Ground-state bootstrap of two coupled Kerr oscillators and one linear mode with three-photon driving

Bosonic modes a, b and c have, with no cut-off on the number of quanta,
  H = a†²a² + 2a†a − (a†³ + a³) + b†²b² + 2b†b − (b†³ + b³) + 2c†c + 0.5(a†b + b†a) + 0.5(b†c + c†b) + 0.5(a†c + c†a).
Bound its lowest eigenvalue E₀ on both sides.

Bounds, including derived ones, are rounded outwards (lower ones down, upper ones up). Widths and growth factors come from the printed numbers.

H conserves a†a + b†b + c†c modulo 3. Means are taken in a ground state, averaged over all phase rotations that fix H, (a, b) → (b, a) and complex conjugation, so they are real. The equations of motion are
  [a, H] = 2a†a² − 3a†² + 2a + 0.5b + 0.5c
  [b, H] = 2b†b² − 3b†² + 0.5a + 2b + 0.5c
  [c, H] = 0.5a + 0.5b + 2c
Stationarity, ⟨[O, H]⟩ = 0, gives
  O = a³: 6⟨a†a⁴⟩ − 9⟨a†²a²⟩ + 12⟨a³⟩ + 1.5⟨a²b⟩ + 1.5⟨a²c⟩ − 18⟨a†a⟩ − 6 = 0
  O = b³: 6⟨b†b⁴⟩ − 9⟨b†²b²⟩ + 1.5⟨ab²⟩ + 12⟨b³⟩ + 1.5⟨b²c⟩ − 18⟨b†b⟩ − 6 = 0
  O = c†b: 2⟨b†c†b²⟩ − 3⟨b²c⟩ − 0.5⟨b†a⟩ + 0.5⟨c†a⟩ − 0.5⟨b†b⟩ + 0.5⟨c†c⟩ = 0
  O = c†a: 2⟨a†c†a²⟩ − 3⟨a²c⟩ − 0.5⟨a†a⟩ − 0.5⟨b†a⟩ + 0.5⟨c†b⟩ + 0.5⟨c†c⟩ = 0
No operator lowers the ground energy, so ⟨O†[H, O]⟩ ≥ 0:
  O = a: −2⟨a†²a²⟩ + 3⟨a³⟩ − 2⟨a†a⟩ − 0.5⟨b†a⟩ − 0.5⟨c†a⟩ ≥ 0
  O = a†: 2⟨a†²a²⟩ − 3⟨a³⟩ + 6⟨a†a⟩ + 0.5⟨b†a⟩ + 0.5⟨c†a⟩ + 2 ≥ 0
  O = c: −0.5⟨c†a⟩ − 0.5⟨c†b⟩ − 2⟨c†c⟩ ≥ 0
  O = c†: 0.5⟨c†a⟩ + 0.5⟨c†b⟩ + 2⟨c†c⟩ + 2 ≥ 0
  O = a†a: 9⟨a³⟩ − 0.5⟨b†a⟩ − 0.5⟨c†a⟩ ≥ 0
  O = a†b: 2⟨a†²b†a²b⟩ − 2⟨a†b†²ab²⟩ − 3⟨b†a³b⟩ + 3⟨a†ab³⟩ − 0.5⟨a†b†a²⟩ + 4⟨a†b†ab⟩ − 0.5⟨a†c†ab⟩ + 0.5⟨b†²ab⟩ + 0.5⟨b†c†ab⟩ − 2⟨b†²b²⟩ + 3⟨b³⟩ − 0.5⟨b†a⟩ − 0.5⟨c†b⟩ ≥ 0

For a short certificate, H equals −1.4456 + Σ v†Gv, where the positive pivots of G's Gaussian elimination show that it is a sum of squares:
  v = (b², a², c†, b†, a†), G = [0.9391, −0.019, 0.071, −0.74, 0.117; −0.019, 0.9391, 0.071, 0.117, −0.74; 0.071, 0.071, 0.012, −0.048, −0.048; −0.74, 0.117, −0.048, 0.595, −0.173; 0.117, −0.74, −0.048, −0.173, 0.595], pivots ≈ 0.94, 0.94, 0.0010, 7.9×10⁻⁴, 2.8×10⁻⁴
    v†Gv = 0.9391a†²a² − 0.019(a†²b² + b†²a²) + 0.9391b†²b² − 0.74(a†³ + a³) + 0.117(a†²b† + a²b) + 0.071(a†²c† + a²c) + 0.117(a†b†² + ab²) − 0.74(b†³ + b³) + 0.071(b†²c† + b²c) + 0.595a†a − 0.173(a†b + b†a) − 0.048(a†c + c†a) + 0.595b†b − 0.048(b†c + c†b) + 0.012c†c + 1.202
  v = (c, b†², a†², b, a), G = [1.988, −0.071, −0.071, 0.548, 0.548; −0.071, 0.0609, 0.019, −0.26, −0.117; −0.071, 0.019, 0.0609, −0.117, −0.26; 0.548, −0.26, −0.117, 1.1614, 0.673; 0.548, −0.117, −0.26, 0.673, 1.1614], pivots ≈ 2.0, 0.058, 0.054, 0.0036, 6.8×10⁻⁴
    v†Gv = 0.0609a†²a² + 0.019(a†²b² + b†²a²) + 0.0609b†²b² − 0.26(a†³ + a³) − 0.117(a†²b† + a²b) − 0.071(a†²c† + a²c) − 0.117(a†b†² + ab²) − 0.26(b†³ + b³) − 0.071(b†²c† + b²c) + 1.405a†a + 0.673(a†b + b†a) + 0.548(a†c + c†a) + 1.405b†b + 0.548(b†c + c†b) + 1.988c†c + 0.2436
So E₀ ≥ −1.4456.

By themselves, squares O†O with O above weight 2 add nothing, since their leading terms can't cancel. They count in the rows that impose both ⟨O†O⟩ ≥ 0 and ⟨O†[H, O]⟩ ≥ 0. The weights are 1 for a and b and 2 for c. The table has the least and greatest ⟨H⟩ that the constraints allow, for all O up to a weight, from exactly checked semidefinite duals. The width between them is relative to 1.33, the best upper bound's gain over the best coherent state, whose energy is about 0.

constraints | free moments | lower | upper | width | seconds
squares only | 12 | −1.43 | none | — | 0.06
both, weight 2 | 18 | −1.43 | −0.59 | 0.63 | 0.1
both, weight 3 | 59 | −1.386 | −0.67 | 0.54 | 0.4
both, weight 4 | 139 | −1.3294 | −1.301 | 0.021 | 5
both, weight 5 | 282 | −1.327514 | −1.32712 | 3.0×10⁻⁴ | 72

A trial state with 18 oscillator states a mode gives E₀ ≤ −1.327453. With constraints left out at weight 4, each bound's distance from the opposite end of the best interval, [−1.327514, −1.327453], grows by the factor in brackets:

restriction | lower | upper
O above weight 2 only annihilates | −1.43 (×53) | −0.61 (×27)
O above weight 2 has at most one creation operator | −1.347 (×10) | −1.14 (×7.1)
no O above weight 2 mixes modes | −1.345 (×9.0) | −1.03 (×11)
⟨O†[H, O]⟩ ≥ 0 only to weight 3, stationarity kept | −1.3314 (×2.0) | −1.243 (×3.2)
⟨O†O⟩ only to weight 3 | −1.347 (×10) | −1.06 (×10)

With ⟨H⟩ at most the trial state's energy, the constraints bound other means, beside uncertified values.

mean of | certified at weight 4 | an optimum with squares only
a†a | [0.2570, 0.2611] | 0.26
c†c | [0.00454, 0.00510] | 0.0065
a†²a² | [0.6583, 0.6626] | 0.80
a†b + b†a | [−0.104, −0.092] | −0.11
a†b†ab | [0.0796, 0.0863] | 1.06

The vacuum gives E₀ ≤ 0. On the Fock states |0, 0, 0⟩, |0, 3, 0⟩, |0, 6, 0⟩, |3, 0, 0⟩, |6, 0, 0⟩,
  H = [0, −√6, 0, −√6, 0; −√6, 12, −2√30, 0, 0; 0, −2√30, 42, 0, 0; −√6, 0, 0, 12, −2√30; 0, 0, 0, −2√30, 42],
and the vector (1, 0.24, 0.06, 0.24, 0.06) gives E₀ ≤ −1.15. The ratio ⟨a†²a²⟩/⟨a†a⟩² is in [9.65, 10.04], so the quanta are bunched. The covariance of a†a and b†b is positive, in [0.0114, 0.0203].